A Jastrow factor for the transverse-field Ising model on a hexagon

Each site has a spin ½ with Pauli matrices X, Y, Z, and a string is a product of these. Enclose the lowest eigenvalue E₀ of
  H = −2Z₁Z₂ + Z₁Z₆ + 3Z₂Z₃ − 2Z₃Z₄ + Z₄Z₅ + 3Z₅Z₆ − 3X₁ − 5X₂ − X₃ − 5X₄ − 5X₅ − X₆

Bounds are rounded outwards (lower ones down, upper ones up). Percentages come from the rounded numbers as printed.

Call a bond broken if its ZZ term is positive, and let ψ be the product of a factor x for each broken bond. No off-diagonal element of H is positive, so the least value of Hψ/ψ is a lower bound (Barta). Flipping a spin multiplies ψ by x for each of its bonds that breaks, and by 1/x for each that heals. Divide the size of each ZZ coupling into shares for its first and second site. Then Hψ/ψ is a sum over sites of a field term, the coefficient of X times those factors, and a bond term, the shares of the broken bonds minus those of the others. Each site can be minimized separately. Take
bond | x | shares of its two sites
1–2 | 3/4 | 1, 1
1–6 | 3/4 | 3/4, 1/4
2–3 | 2/3 | 5/2, 1/2
3–4 | 3/4 | 1/4, 7/4
4–5 | 7/8 | 1/2, 1/2
5–6 | 2/3 | 5/2, 1/2
Each line names a site's bonds, and gives its field term plus its bond term for every pattern, in binary order with 1 for broken (00, 01, 10, 11 for two bonds):
  site 1 (1–2, 1–6), x = (3/4, 3/4), shares (1, 3/4): −27/16 − 7/4, −3 − 1/4, −3 + 1/4, −16/3 + 7/4; least −43/12
  site 2 (1–2, 2–3), x = (3/4, 2/3), shares (1, 5/2): −5/2 − 7/2, −45/8 + 3/2, −40/9 − 3/2, −10 + 7/2; least −13/2
  site 3 (2–3, 3–4), x = (2/3, 3/4), shares (1/2, 1/4): −1/2 − 3/4, −8/9 − 1/4, −9/8 + 1/4, −2 + 3/4; least −5/4
  site 4 (3–4, 4–5), x = (3/4, 7/8), shares (7/4, 1/2): −105/32 − 9/4, −30/7 − 5/4, −35/6 + 5/4, −160/21 + 9/4; least −155/28
  site 5 (4–5, 5–6), x = (7/8, 2/3), shares (1/2, 5/2): −35/12 − 3, −105/16 + 2, −80/21 − 2, −60/7 + 3; least −71/12
  site 6 (1–6, 5–6), x = (3/4, 2/3), shares (1/4, 1/2): −1/2 − 3/4, −9/8 + 1/4, −8/9 − 1/4, −2 + 3/4; least −5/4
So E₀ ≥ −43/12 − 13/2 − 5/4 − 155/28 − 71/12 − 5/4 = −673/28 ≥ −24.0358.

For an upper bound, start from the state with X₁ = X₂ = X₃ = X₄ = X₅ = X₆ = 1. With c = cos θ and s = sin θ, U = exp(iθG/2) has U†PU = cP + i·sPG if P anticommutes with G. Apply U in turn for
  G = Z₅Y₆, c₁ = 15/17, s₁ = −8/17
  G = Y₂Z₃, c₂ = 15/17, s₂ = −8/17
  G = Z₃Y₄, c₃ = 24/25, s₃ = 7/25
  G = Y₁Z₂, c₄ = 24/25, s₄ = 7/25
Only products of the fixed strings have nonzero means in the starting state, so ⟨Z₁Z₂⟩ = s₄ = 7/25, ⟨Z₁Z₆⟩ = ⟨Z₄Z₅⟩ = 0, ⟨Z₂Z₃⟩ = s₂ = −8/17, ⟨Z₃Z₄⟩ = s₃ = 7/25, ⟨Z₅Z₆⟩ = s₁ = −8/17, ⟨X₁⟩ = c₄ = 24/25, ⟨X₂⟩ = c₂c₄ = 72/85, ⟨X₃⟩ = c₂c₃ = 72/85, ⟨X₄⟩ = c₃ = 24/25, ⟨X₅⟩ = ⟨X₆⟩ = c₁ = 15/17. This gives ⟨H⟩ = −2·(7/25) + 3·(−8/17) − 2·(7/25) + 3·(−8/17) − 3·(24/25) − 5·(72/85) − 72/85 − 5·(24/25) − 5·(15/17) − 15/17 = −22.

Hence −24.0358 ≤ E₀ ≤ −22, a gap of 9.3% of the trial energy's depth below the spectrum's mean (at 0). Numerically (uncertified) E₀ ≈ −22.2946, so the lower bound has 86% of the slack.